The ground-state spin of spins 1 and 2 on a polyhedron of 5 triangles and 3 pentagons

Sites 1, 2, 3, 4, 6, 8 have spin s = 1; sites 5, 7, 9 have spin s = 2. H = Σ J Sᵢ·Sⱼ over 15 bonds:
J = 3 on 5–7, 5–9, 7–9
J = 2 on 1–2, 1–3, 1–6, 2–3, 2–8, 3–4
J = 1 on 4–5, 4–9, 5–6, 6–7, 7–8, 8–9
Without diagonalizing, which total spin from 0 to 12 has the least energy E(S)? M is the total Sᶻ.

Bounds are rounded outwards (lower ones down, upper ones up). Differences and the percentage come from the printed bounds.

Lieb–Mattis fails on the loop 1–2–3–1, with its 3 antiferromagnetic bonds. A best collinear state turns 2, 4, 6, 7 down and frustrates 1–3, 5–9, 6–7, 8–9, for an energy −60 + 2×18 = −24 and |M| = 2.

S(A) sums the spins on the sites A, and a ⊗ b → c gives the sizes of two spins and of their sum. In a coupled state Sᵢ acts as gᵢS(A) (projection theorem), with g = 1 at first. Joining A to B adds the energy K times the product S(A)·S(B), where K = Σ J gᵢgⱼ over the bonds between them:
  Align S(2,4) to 2: g = 1/2.
  Align S(5,8) to 3: g = 1/3 for s = 1 and 2/3 for s = 2.
  S₇ with S₉, 2 ⊗ 2 → 2: product (6 − 6 − 6)/2 = −3, K = 3, energy −9; g scales by 1/2 and 1/2.
  S(5,8) with S(7,9), 3 ⊗ 2 → 1: product (2 − 12 − 6)/2 = −8, K = 2×3×(1/2)×(2/3) + 2×1×(1/3)×(1/2) = 7/3, energy −56/3; g scales by (12 − 8)/2 = 2 and −1.
  S₁ with S(5,7,8,9), 1 ⊗ 1 → 2: product (6 − 2 − 2)/2 = 1, K = 0, energy 0; g scales by 1/2 and 1/2.
  S(1,5,7,8,9) with S₆, 2 ⊗ 1 → 1: product (2 − 6 − 2)/2 = −3, K = 2×(1/2) + 1×(2/3) + 1×(−1/4) = 17/12, energy −4.25; g scales by (6 − 3)/2 = 3/2 and −1/2.
  S(1,5…9) with S(2,4), 1 ⊗ 2 → 1: product (2 − 2 − 6)/2 = −3, K = 2×(1/2)×(3/4) + 1×(1/2) + 2×(1/2)×(1/2) + 1×(−3/8)×(1/2) = 1.5625, energy −4.6875; g scales by (2 − 3)/2 = −1/2 and 3/2.
  S(1,2,4…9) with S₃, 1 ⊗ 1 → 0: product (0 − 2 − 2)/2 = −2, K = 2×(−3/8) + 2×2×(3/4) = 2.25, energy −4.5.
So min E ≤ −9 − 56/3 − 4.25 − 4.6875 − 4.5 = −1973/48, with S = 0. A matrix-product state certifies E(0) ≤ −44.644. Any sector with a lower bound above that is out.

Split H − 6M into solvable pieces, whose minima add up to a lower bound. M′ is a piece's own M:
  2 S₁·S₆ − 4M′ is least at 1 ⊗ 1 → 1: 2×(−1) − 4×1 = −6; likewise S₂·S₈ and S₃·S₄
  S(1,2,3)² − 2M′ is least at spin 0: 0 − 2×0 = 0
  0.5 S(4,5,9)² − 2M′ is least at spin 1: 0.5×2 − 2×1 = −1; likewise S(5,6,7)² and S(7,8,9)²
  S(5,7,9)² − 2M′ is least at spin 0: 0 − 2×0 = 0
Bonds in several pieces get their full J: 2 + 1 = 3 on 5–7 (and bonds equivalent by symmetry). The pieces' fields total 4 + 2 = 6 on 1, 2, 3, 4, 6, 8; 3×2 = 6 on 5, 7, 9. Subtract the squares' s(s+1) terms, 45. The sum is −3×6 − 3×1 − 45 = −66, so at M = S, E(S) ≥ −66 + 6S. That reaches −44.644 at S ≈ 3.56, and excludes S ≥ 4.

A moment bound minimizes ⟨H⟩ requiring only ⟨O†O⟩ ≥ 0 for spin polynomials O of a given degree (at degree 3, scalars and vectors on connected sites), and that S² acts as S(S+1) in the moments used. Optimality adds two facts about a sector's lowest state: ⟨[H, Sᵢ·Sⱼ×Sₖ]⟩ = 0, and ⟨[O, [H, O]]⟩ ≥ 0 for O = Σ c Sᵢ·Sⱼ. Certified bounds on E(S) (costs are for S = 0), with a dash where one wasn't run:
S | multiplets | degree 1 (9 moments, <0.1 s) ≥ | degree 2 (138, <0.1 s) ≥ | + optimality (138, 0.2 s) ≥ | + degree 3 (735, 0.9 s) ≥ | trial ≤
0 | 495 | −55.393 | −45.393 | −45.246 | −44.804 | −44.644
1 | 1365 | −54.390 | −44.421 | −44.270 | −43.880 | −43.344
2 | 1921 | −52.368 | −42.332 | – | – | –
3 | 2078 | −49.297 | −39.037 | – | – | –
The spins not listed are already excluded.

Degree 1 removes none; degree 2 removes S = 1, 2 and 3. E(0) is enclosed to 0.16 (0.36% of 44.644). So the ground state has S = 0, and not the collinear 2. The lowest level of another spin lies between −43.88 + 44.644 = 0.764 and −43.344 + 44.804 = 1.46 higher.

Uncertified, symmetrized ⟨Sᵢ·Sⱼ⟩ at S = 0 in the last relaxation (trial state in brackets), for one bond of each symmetry class: −0.66 (−0.65) on 1–2, −1.59 (−1.59) on 1–6, −0.98 (−0.97) on 4–5, −2.83 (−2.82) on 5–7.